Pairing of 15 active neutrons in orbits of a spherical Nilsson potential: quasi-spin bounds

Above a frozen core, the model keeps four levels (2p3/2, 0i13/2, 1f5/2, 2p1/2) at ε = 0, 0.1, 0.8, 1.5 MeV, with room for 2, 7, 3, 1 time-reversed pairs. Of the 15 neutrons, one in 0i13/2 stays unpaired (seniority 1), and its fixed energy 0.1 is left out. With p_j pairs in level j, and S₊ = Σ S_j₊ creating a pair in any state,
H = 0.2 p₂ + 1.6 p₃ + 3 p₄ − G S₊S₋, G = 0.15 MeV.
Bound the lowest energy E in this sector.

Bounds are rounded outwards (lower ones down, upper ones up), and the terms that go into them to the safe side. Gaps come from the printed numbers, unless stated otherwise.

Blocking leaves Ω = 2, 6, 3, 1 places for 7 pairs. The levels are quasi-spins 1, 3, 3/2, 1/2, with S_j₊S_j₋ = p_j(Ω_j − p_j + 1). The Fermi sea p = (2, 5, 0, 0) gives E ≤ 1 − 0.15·(2·1 + 5·2) = −0.8. The total quasi-spin is ≤ 6, so its Casimir gives S₊S₋ ≤ 7·6 = 42 and E ≥ 1 − 0.15·42 = −5.3. The state φ that attains 42 fills each level to 7/12, and has energy (7/12)·9 − 6.3 ≤ −1.050.

Cauchy–Schwarz. With weights w = 0.202, 0.496, 0.248, 0.054 of sum 1, S₊S₋ ≤ Σ S_j₊S_j₋/w_j, so H ≥ Σ f_j(p_j) with convex f_j:
f₁ = −(0.15/0.202) p(3 − p), increments −1.485, 0
f₂ = 0.2 p − (0.15/0.496) p(7 − p), increments −1.615, −1.010, −0.405, 0.200, 0.805, 1.410
f₃ = 1.6 p − (0.15/0.248) p(4 − p), increments −0.215, 0.995, 2.205
f₄ = 3 p − (0.15/0.054) p(2 − p), increments 0.222
The 7 smallest increments end at 0.200 (next: 0.222) and give p = (2, 4, 1, 0), so E ≥ −1.4852 − 2.8291 − 0.2146 + 0 ≥ −4.529.

Schur complement. The state φ draws 7 of 12 places without replacement, so its energy variance is (7·5/11)·[16.92/12 − (9/12)²] ≤ 2.6966. Orthogonal to φ the quasi-spin is ≤ 5, so S₊S₋ ≤ 6·5 and H ≥ 1 − 0.15·30 = −3.5. The lower root of (−1.05 − E)(−3.5 − E) = 2.6966 gives E ≥ −4.324.

Two-level pieces. Write H as a sum of three pieces, each with one step of the spectrum and a share of G, so that E is at least the sum of their minima. With q pairs above level k, a piece is tridiagonal in q, for two quasi-spins that Perron–Frobenius makes maximal.
k | piece | quasi-spins | q | lowest ≥
1 | 0.2 q − 0.006 S₊S₋ | 1, 5 | 5 to 7 | 0.7975
2 | 1.4 q − 0.135 S₊S₋ | 4, 2 | 0 to 4 | −3.2881
3 | 1.4 q − 0.009 S₊S₋ | 11/2, 1/2 | 0 to 1 | −0.3171
Piece 1 has diagonal (0.808, 1.008, 1.232) and off-diagonal −0.006·(√60, √56). Shifted by −0.7975, its pivots are 0.0105, 0.00479, 0.013 > 0.
Piece 2 has diagonal (−1.89, −1.57, −0.71, 0.69, 2.63) and off-diagonal −0.135·(√56, √108, √120, √80). Shifted by 3.2881, its pivots are 1.40, 0.988, 0.586, 0.247, 0.0091 > 0.
Piece 3 has diagonal (−0.315, 1.067) and off-diagonal −0.009·(√35). Shifted by 0.3171, its pivots are 0.00210, 0.034 > 0.
Summing all three, E ≥ −2.808.

Barta. No off-diagonal element of H is positive, so E is at least the least local energy Hψ/ψ of any ψ > 0. With the amplitude Π x_j^p_j on each placement of the 7 pairs, Hψ/ψ = Σ 2ε_j p_j − G[7 + (Σ p_j/x_j)(Σ (Ω_j − p_j) x_j)]. For x = 1, 0.917, 0.403, 0.289, the five lowest of the 23 fillings p and the highest are
(0, 3, 3, 1): 8.4 − 0.15·(7 + 14.176·4.751) ≥ −2.753
(0, 4, 3, 0): 5.6 − 0.15·(7 + 11.8063·4.123) ≥ −2.752
(2, 2, 3, 0): 5.2 − 0.15·(7 + 11.6252·3.957) ≥ −2.751
(1, 3, 3, 0): 5.4 − 0.15·(7 + 11.7158·4.04) ≥ −2.750
(2, 5, 0, 0): 1 − 0.15·(7 + 7.4526·2.415) ≥ −2.750
(0, 6, 0, 1): 4.2 − 0.15·(7 + 10.0033·3.209) ≥ −1.666
So E ≥ −2.753.

The projected BCS state (S₁₊ + 0.9 S₂₊ + 0.38 S₃₊ + 0.2 S₄₊)⁷|blocked⟩/7! has a squared norm of about 10.1, the t⁷ coefficient of (1 + t)² (1 + 0.81 t)⁶ (1 + 0.1444 t)³ (1 + 0.04 t). It has ⟨p⟩ ≈ 1.57, 4.45, 0.885, 0.0971 and, from unrounded values, Σ 2ε_j⟨p_j⟩ ≤ 2.59733 and ⟨S₊S₋⟩ ≥ 33.82782, so E ≤ 2.59733 − 0.15·33.82782 ≤ −2.4768. Barta's least and greatest local energies Hψ/ψ for a converged ψ > 0 (23 components, 9 ms) give −2.4810 ≤ E ≤ −2.4809, with ⟨p⟩ ≈ 1.57, 4.46, 0.874, 0.101. That upper bound is a gain of 1.6809 MeV on the sea, of which this projected state misses 0.24%.

The column G = 0.15 gives the gap from each lower bound above to −2.4809, as a share of that gain. The other two use their own gains, and retuned, unrounded bounds.
method | G = 0.0375 | G = 0.15 | G = 0.6 | time
Casimir | 1022% | 168% | 27% | <1 ms
Cauchy–Schwarz | 323% | 122% | 63% | 40 ms
Schur | 1183% | 110% | 2.5% | <1 ms
two-level pieces | 46% | 19% | 1.3% | 40 ms
Barta | 72% | 16% | 0.80% | 20 ms